A lower bound from overlapping impurity models for a C₁₂H₁₀ anion with one square and one hexagon in the Hubbard model

The neutral parent is C₁₂H₁₀, with the SMILES C=C1C(=C)C2=C1C(=C)C=CC2=C. Its 12 carbons, numbered in that order, have one π orbital each, and the 13 bonds are 1–2–3–4, 5–6–7–8, 9–10–11–12, 2–6, 3–5, 5–11 and 7–9. The Hamiltonian is H = −Σ tᵢⱼhᵢⱼ + U Σ nᵢ↑nᵢ↓, where hᵢⱼ = Σσ (c†ᵢσ cⱼσ + h.c.) hops along a bond. The hopping tᵢⱼ is 1.1 on 1–2, 3–4, 5–6, 7–8, 9–10 and 11–12, and 0.9 on the other bonds, with U = 1.

We bound E₀, the lowest energy of this finite lattice model with 13 π electrons, by writing H as small impurity models plus free electrons.

Bounds are rounded outwards (lower ones down, upper ones up). Gaps and their percentages come from the printed numbers.

The Hückel levels are ±2.456, ±1.751, ±1.503, ±0.851, ±0.839 and ±0.384, so 13 free electrons leave an open shell, with one in the orbital at 0.384. The best determinant found gives −11.695 and a Lanczos vector of spin 1/2 over 731,808 determinants gives E₀ ≤ −11.905. The difference, 0.210, serves as the correlation energy.

Let P be the spin-summed density matrix of free electrons at a temperature τ. For τ = 0.3, the best of seven tried for single atoms, the chemical potential is 0.25 and the occupations, each rounded from its full value, are over 1.99 (×2), 1.99, 1.95 (×2), 1.79, 0.79, 0.25, 0.24, 0.03, 0.01 and under 0.01. In P, atom i is tied to just one other orbital, its bath fᵢ ∝ Σ Pᵢⱼcⱼ over j ≠ i. Since n↑n↓ = 0.5(n − 1)² + 0.5(n − 1), we take from H, for each atom, the two-orbital piece 0.5(nᵢ − 1)² − vΣσ(c†ᵢσfᵢσ + h.c.) + a(nᵢ − 1) + b(Σσ f†ᵢσfᵢσ − 1), with fᵢ normalized. What remains has no interaction, and the lowest energies of all the parts add up to a lower bound, although the fᵢ overlap. A piece's lowest energy is taken over all electron numbers. Below, fᵢ is row i of 100P, rounded and without its smallest entries, for the first of the equivalent atoms; v, a and b are tuned; and the slack is the piece's mean in the symmetry-averaged trial state less its bound.

atoms | fᵢ ∝ | v | a | b | energy ≥ | slack
1, 4 | 79c₂ − 24c₅ − 14c₄ − 8c₇ + 7c₁₂ + 6c₁₀ − 5c₆ + 4c₈ + 3c₁₁ | 0.34 | −0.4 | −0.28 | −0.4795 | 0.019
2, 3 | 79c₁ + 35c₆ + 32c₃ − 8c₈ − 8c₁₁ − 4c₅ + 3c₁₂ | 0.53 | −0.35 | −0.33 | −0.8392 | 0.019
5, 6 | 60c₆ + 43c₁₁ + 35c₃ − 24c₁ − 15c₉ − 10c₈ − 8c₁₂ − 5c₄ − 4c₂ | 0.3 | −0.37 | −0.24 | −0.4075 | 0.047
7, 11 | 72c₈ + 43c₆ + 43c₉ − 12c₁₁ − 8c₁ − 8c₃ + 5c₁₂ + 3c₄ − 3c₁₀ | 0.47 | −0.48 | −0.42 | −0.7238 | 0.022
8, 12 | 72c₇ − 16c₁₀ − 10c₅ + 10c₁₂ − 8c₂ − 8c₆ + 7c₄ − 7c₉ + 5c₁₁ + 4c₁ + 3c₃ | 0.2 | −0.41 | −0.13 | −0.2486 | 0.046
9, 10 | 76c₁₀ + 43c₇ − 16c₁₂ − 15c₅ − 7c₈ + 6c₄ − 3c₁₁ | 0.4 | −0.42 | −0.35 | −0.5898 | 0.026

The 12 pieces add up to at least −6.5768. H's one-body matrix less theirs has eigenvalues e = −0.9148, −0.1243, 0.0014, 0.5770, 0.5952, 0.5994, 0.6038, 0.7370, 0.8170, 1.4995, 1.6208 and 2.3479, and the remainder is Σ e(n − 1) over those orbitals, plus (U/2)(13 − 12) = 0.5. With 13 electrons Σ e(n − 1) is at least −6.289, so E₀ ≥ 0.5 − 6.289 − 6.5768 = −12.3658. The 12 pieces' slacks add up to 0.358, which is 78% of the 0.4608 between this and the upper bound.

With P unrounded, τ sets how far the baths reach. A piece can also be a bond with its baths (orthogonalized to it and each other), any one-body terms and tuned shares of U. Each bound is found and verified in about 0.1 s for atoms and 0.8 s for bonds, and gaps are shares of the correlation energy.

τ | neighbours' share of Σ Pᵢⱼ², i ≠ j | E₀ ≥ from 12 atoms | gap | E₀ ≥ from 13 bonds | gap
0.1 | 88% | −12.397 | 234% | −12.068 | 78%
0.2 | 90% | −12.371 | 222% | −12.060 | 74%
0.3 | 92% | −12.370 | 221% | −12.069 | 78%
0.5 | 96% | −12.468 | 268% | −12.101 | 93%
0.7 | 98% | −12.587 | 325% | −12.122 | 103%
1 | 99% | −12.697 | 377% | −12.147 | 115%
2 | 99.8% | −12.818 | 435% | −12.179 | 130%

At τ = 0.2, the 20 connected triples with their baths (up to six orbitals, 33 s) give E₀ ≥ −11.987, a gap of 39%. Without baths, the bounds and gaps are −14.184 (1085%) for atoms, −13.136 (586%) for bonds, −12.777 (415%) for triples and −12.343 (209%) for connected sets of four. At best, −11.987 ≤ E₀ ≤ −11.905. At other U, the best of those temperatures give:

U | best determinant | E₀ ≤ | τ | E₀ ≥ from atoms | gap | τ | E₀ ≥ from bonds | gap
0.5 | −13.435 | −13.488 | 0.2 | −13.721 | 440% | 0.1 | −13.546 | 109%
2 | −8.247 | −9.057 | 0.5 | −10.080 | 126% | 0.3 | −9.444 | 48%
4 | −2.720 | −4.459 | 1 | −6.401 | 112% | 1 | −5.179 | 41%
8 | 3.834 | 2.092 | 2 | −0.686 | 159% | 2 | 0.902 | 68%